Moment bounds for a dimer of corner-sharing t₂g ions with eight electrons

The cluster has six orbitals and eight electrons, with model parameters in eV:
- ions A and B: orbitals xz, yz and xy at ε = 0, with xz raised by 1; U = 3, J = 0.7
Each atom has Σ εᵢnᵢ + U Σ nᵢ↑nᵢ↓, plus Kanamori's (U − 5J/2)nᵢnⱼ − 2J Sᵢ·Sⱼ + J(c†ᵢ↑c†ᵢ↓cⱼ↓cⱼ↑ + h.c.) for each pair of its orbitals. The hopping −t Σσ (c†ᵢσ cⱼσ + h.c.) has t = 0.2 for A(xz)–B(xz) and A(yz)–B(yz).

E(S) is this finite model's lowest energy with total spin S, measured from 19.8 eV, the rounded minimum without hopping. Do high-degree operators on single atoms or bilinears between atoms give the better lower bound?

Bounds are rounded outwards (lower ones down, upper ones up, after a tiny safety margin that can shift even round values). Gaps and percentages come from the printed numbers.

Writing n(s) for n electrons with spin s, the interacting atoms have these lowest energies at and near their fillings:
- A and B: 3(1/2) at 5.279; 3(3/2) at 3.7; 4(0) at 10.676; 4(1) at 9.9; 5(1/2) at 17

Without hopping, a lowest state has 4(1) on A and 4(1) on B, at 9.9 + 9.9. With it, numerical eigenvectors give E(0) ≤ −0.06726, E(1) ≤ −0.04682 and E(2) ≤ −0.04244. For certified lower bounds we minimize ⟨H⟩ over symmetric moments that make ⟨X†Y⟩ positive semidefinite for X and Y in one list for the whole cluster, in a state annihilated by Σnᵢ − 8, by the total Sᶻ − S and S⁺, and by operators that lead to an impossible sector. The list always has 1, c, c† and the bilinears within each atom.

One route adds the bilinears between atoms, which gives the D, Q and G conditions. The other makes each interacting atom's density matrix positive, and adds the spin-½ parts of its cubic operators c†cc and quintic ones c†c†ccc, with adjoints, in which just one orbital, a hopping one, appears an odd number of times. For example, with A's orbitals numbered in order, the commutator of c₁↑ with that atom's energy is c₁↑ + 3n₁↓c₁↑ + 0.9n₂↑c₁↑ + 1.6n₂↓c₁↑ − 0.7S⁻₂c₁↓ + 0.7c†₁↓c₂↓c₂↑ + 0.9n₃↑c₁↑ + 1.6n₃↓c₁↑ − 0.7S⁻₃c₁↓ + 0.7c†₁↓c₃↓c₃↑. Spin dressing adds Sᶻc↑ + S⁻c↓, with an ion's spin and another atom's hopping electron.

constraints | moments for each S | seconds | E(0) ≥ | E(1) ≥ | E(2) ≥ | gap/|E(0)|
atomic density matrices | 70, 138, 138 | 0.3 | −0.801 | −0.508 | −0.201 | 1091%
those + cubic | 140, 278, 278 | 0.8 | −0.1167 | −0.0989 | −0.04248 | 74%
those + cubic + quintic | 824, 1646, 1646 | 59 | −0.0909 | −0.0811 | −0.04245 | 35%
DQG | 55, 114, 114 | 0.3 | −0.0808 | −0.0509 | −0.04245 | 20%
DQG + atomic density matrices | 84, 174, 174 | 0.7 | −0.0807 | −0.0508 | −0.04245 | 20%
both routes | 824, 1654, 1654 | 37 | −0.06806 | −0.0480 | −0.04245 | 1.2%
both + spin dressing | 887, 1807, 1807 | 44 | −0.06758 | −0.0480 | −0.04245 | 0.48%

For the singlet, which hopping takes down to −0.0673 eV, the atomic route leaves 1.7 times the gap that DQG does. The trial states put the triplet 20.44 meV above the singlet, and the table proves at least 19.26 meV. These are some uncertified optimal moments for S = 0, each rounded on its own, where a hop is Σσ (c†c + h.c.).

mean of | first row | with cubic | DQG | last row | trial state, symmetrized
electrons in A(xz) | 1.000 | 0.999 | 1.000 | 1.000 | 1.000
electrons in A(yz) | 1.000 | 1.319 | 1.027 | 1.001 | 1.000
electrons in A(xy) | 2.000 | 1.682 | 1.973 | 1.999 | 2.000
spin squared on A | 2.000 | 1.983 | 1.966 | 1.975 | 1.975
hop A(xz)–B(xz) | 2.000 | 0.440 | 0.400 | 0.339 | 0.336
hop A(yz)–B(yz) | 2.000 | 0.671 | 0.395 | 0.342 | 0.340
spin product of A and B | −2.000 | −1.983 | −1.966 | −1.975 | −1.975

Scaling every hopping changes the comparison as follows, leaving out S = 2 (within 1 meV throughout) and rows with a trial energy above −0.005 eV.

S | factor | E(S) ≤ | with cubic | gap | DQG | gap
0 | 0.5 | −0.0167 | −0.0307 | 84% | −0.0206 | 23%
0 | 2 | −0.2724 | −0.413 | 52% | −0.3123 | 15%
0 | 4 | −1.0802 | −1.288 | 19% | −1.1401 | 5.5%
1 | 0.5 | −0.01152 | −0.0252 | 119% | −0.01242 | 7.8%
1 | 2 | −0.1973 | −0.361 | 83% | −0.2137 | 8.3%
1 | 4 | −0.8370 | −1.134 | 35% | −0.8760 | 4.7%